7 repelling beads joined by 8 springs

Classical beads a to g move in three dimensions. Each of the springs ab, bc, be, cd, cg, de, ef, fg has the energy r²/2, and each of the 21 pairs of beads adds −ln r, r being their distance. Springs can cross. Enclose the lowest energy E₀.

Bounds are rounded outwards (lower ones down, upper ones up), the best c down, and energies in other dimensions up. Gaps come from the printed bounds.

For any w > 0, −ln r ≥ m(w) − wr²/2 with m = (1 + ln w)/2, and equality at w = 1/r². Giving each pair a weight w leaves Σ m(w) plus a quadratic form in the positions, with the matrix Ω = L − L(w), where L is the springs' graph Laplacian and L(w) that of the weights. So Ω ⪰ 0 proves E₀ ≥ Σ m(w).

Equal weights. The degrees are 1, 3, 3, 2, 3, 2, 2, and det(λ − L) = λ(λ − 2)(λ − 4)(λ⁴ − 10λ³ + 32λ² − 38λ + 14). Its lowest nonzero root, 0.6837, must cover the eigenvalue 7w of L(w), so w = 0.09767 (rounded down) and E₀ ≥ −13.93.

Paths. There are 8, 10, 3 pairs at graph distances D = 1, 2, 3. Try w = c/D². By Cauchy–Schwarz a pair's r² is at most D times the sum of r² along a shortest path, so it loads each spring there by c/D, shared equally among such paths. The loads, divided by c, are
ab: 1 + 2/2 + 3/3 = 3
bc be: 1 + 3/2 + (3/2)/3 = 3
cg ef: 1 + 3/2 + 1/3 = 2.8333
cd de: 1 + 2/2 + (1/2)/3 = 2.1667
fg: 1 + 2/2 = 2
Loads up to 1 keep Ω ⪰ 0, so c ≈ 0.3333. The unrounded c gives m ≈ −0.0493, −0.7425, −1.1479 and E₀ ≥ −11.27. Testing Ω directly allows c = 0.3859, for −9.73.

Free weights. E is convex in the Gram matrix of the beads, so its minimum in 6 dimensions is easy to find, and its unrounded distances give the best w, here rounded down.
pairs | D | r | w | m
ab | 1 | 1.772 | 0.318 | −0.0729
bc be | 1 | 1.777 | 0.316 | −0.0760
cd de | 1 | 1.365 | 0.536 | 0.1882
cg ef | 1 | 1.741 | 0.329 | −0.0558
fg | 1 | 1.323 | 0.571 | 0.2198
ac ae | 2 | 3.457 | 0.0836 | −0.7409
bd | 2 | 2.191 | 0.208 | −0.2851
bf bg | 2 | 3.230 | 0.0958 | −0.6727
ce | 2 | 1.572 | 0.404 | 0.0468
cf eg | 2 | 2.261 | 0.195 | −0.3174
df dg | 2 | 2.458 | 0.165 | −0.4009
ad | 3 | 3.826 | 0.0683 | −0.8419
af ag | 3 | 4.922 | 0.0412 | −1.0947
Ω has the diagonal 0.364, 1.65, 1.136, 0.322, 1.136, 0.603, 0.603, and exact elimination finds only the positive pivots 0.364, 0.373, 0.371, 0.006, 0.007, 0.004. So E₀ ≥ −7.274. Weights of 14 digits (<0.01 s) give −7.255353, and with the best of 150 descents in 3D,
−7.255353 ≤ E₀ ≤ −7.255352.

Relative to the spring energy, which the virial theorem fixes at 10.5, the gap is 64% with equal weights, 38% with paths, 24% with the best c and under 0.0001% with free weights. The relaxed optimum spans 3 dimensions (numerically), with Σx² = 17.9, 2.59, 2.11 along its principal axes. The best energies found in 1D (−5.0195) and in 2D (−6.7661) obey the same bound.